Cutting a 14-site piece of the square lattice into fragments: lower bounds in the Hubbard model

The sites, with one orbital each, lie on a square grid:

 1   2
 3   4   5   6
     7   8   9  10  11
            12  13  14

The 18 nearest-neighbour bonds are 1–2, 3–4–5–6, 7–8–9–10–11, 12–13–14, 1–3, 2–4, 4–7, 5–8, 6–9, 9–12, 10–13 and 11–14. The Hamiltonian is H = −t Σ hᵢⱼ + Σ εᵢnᵢ + U Σ nᵢ↑nᵢ↓, where hᵢⱼ = Σσ (c†ᵢσ cⱼσ + h.c.) hops along a bond. Here t = 1 and U = 8, so energies are in units of t. The site energy εᵢ is −3 on sites 2 and 3, and 0 elsewhere.

We bound E₀, the lowest energy of this finite lattice model with 14 electrons, using interacting pieces of at most six sites.

Bounds are rounded outwards (lower ones down, upper ones up). Gaps and percentages come from the printed numbers.

From above, the best determinant found, which breaks spin symmetry with |n↑ − n↓| up to 0.94, gives −10.421 and a matrix-product state of bond dimension 200 gives E₀ ≤ −11.452, with a hopping energy of −9.87. For a lower bound, put xᵢ = nᵢ − 1 and qᵢ = xᵢ²/2. Since Σxᵢ = 0, the on-site terms equal 8Σqᵢ − 3x₂ − 3x₃ − 6, and any multiple μΣxᵢ can be subtracted. If H is cut into pieces, E₀ is at least the sum of their lowest eigenvalues, each taken over all electron numbers N and spins S (Anderson's bound).

Start with the bonds. Each term is shared equally among those of the 18 pieces that contain it. Here μ = −1.8, which leaves a constant of −6. Like pieces share a row.

piece | how many | N, S | energy ≥
−h₁₂ + 4(q₁ + q₂) + 0.9x₁ − 0.6x₂ | 2 | 2, 0 | −0.9007
−h₂₄ + 4q₂ + 2q₄ − 0.6x₂ + 0.45x₄ | 2 | 2, 0 | −1.0568
−h₄₅ + 2q₄ + (8/3)q₅ + 0.45x₄ + 0.6x₅ | 3 | 2, 0 | −1.1504
−h₄₇ + 2q₄ + 4q₇ + 0.45x₄ + 0.9x₇ | 3 | 2, 0 | −1.0102
−h₅₆ + (8/3)q₅ + 4q₆ + 0.6x₅ + 0.9x₆ | 5 | 2, 0 | −0.9406
−h₅₈ + (8/3)(q₅ + q₈) + 0.6(x₅ + x₈) | 2 | 2, 0 | −1.0704
−h₁₁,₁₄ + 4(q₁₁ + q₁₄) + 0.9(x₁₁ + x₁₄) | 1 | 2, 0 | −0.8285

So E₀ ≥ −6 − 2×0.9007 − 2×1.0568 − 3×1.1504 − 3×1.0102 − 5×0.9406 − 2×1.0704 − 0.8285 = −24.0691. The pieces' ground states disagree: ⟨q₅⟩ is 0.091 in {5, 6} but 0.124 in {4, 5} (the symmetry-averaged trial state has 0.045). Moving a little of a term to the piece where it contributes the higher energy raises the sum.

The next table tunes the shares, then adds a free-electron piece that spans the whole graph (its minimum is −Σ|one-electron levels|), and then lets overlapping pieces trade terms Sᵢ·Sⱼ, xᵢxⱼ and longer hops that cancel in the sum. Each entry has its own tuned μ.

pieces | how many | sites in each | equal | tuned | free piece | trades | gap/hopping energy | seconds
bonds | 18 | 2 | −24.07 | −23.73 | −19.73 | −19.73 | 84% | 2.2
stars (a site and its neighbours) | 14 | 3–5 | −15.73 | −13.35 | −13.35 | −13.19 | 18% | 5.0
connected triples | 32 | 3 | −17.46 | −15.64 | −15.59 | −15.52 | 41% | 8.9
squares | 5 | 4 | −13.92 | −13.79 | −13.79 | −13.79 | 24% | 1.0
connected sets of four | 51 | 4 | −16.77 | −13.15 | −13.15 | −12.73 | 13% | 96
fused squares (joined in pairs where they share a bond) | 3 | 4–6 | −12.53 | −12.47 | −12.47 | −12.47 | 10% | 4.3

For the fused squares, the three steps remove 6%, 0% and 0% of the equal shares' gap.

Here is a whole certificate on the fused squares, with the shares from the column “tuned” rounded. Here μ = −1.3, which leaves a constant of −6. A piece's slack is its mean in the trial state less its bound.

piece | copies | N, S | energy ≥ | slack
−(h₁₂ + h₁₃ + h₂₄ + h₃₄) + 8(q₁ + q₂ + q₃) + 3.3q₄ + 1.3x₁ − 1.7(x₂ + x₃) − 0.7x₄ | 1 | 4, 0 | −1.595 | 0.208
−(h₄₅ + h₄₇ + h₅₆ + h₅₈ + h₆₉ + h₇₈ + h₈₉) + 4.7q₄ + 8(q₅ + q₆ + q₇ + q₈) + 4.1q₉ + 2x₄ + 1.3(x₅ + x₆ + x₇ + x₈) + 0.7x₉ | 1 | 6, 0 | −2.507 | 0.575
−(h₉,₁₀ + h₉,₁₂ + h₁₀,₁₁ + h₁₀,₁₃ + h₁₁,₁₄ + h₁₂,₁₃ + h₁₃,₁₄) + 3.9q₉ + 8(q₁₀ + q₁₁ + q₁₂ + q₁₃ + q₁₄) + 0.6x₉ + 1.3(x₁₀ + x₁₁ + x₁₂ + x₁₃ + x₁₄) | 1 | 6, 0 | −2.368 | 0.235

So E₀ ≥ −6 − 1.595 − 2.507 − 2.368 = −12.470. The slacks add up to 1.018, which is this certificate's gap, and 56% of that lies in the piece on {4, 5, 6, 7, 8, 9}. The best entry in the table of all the cuts gives −12.47 ≤ E₀ ≤ −11.452.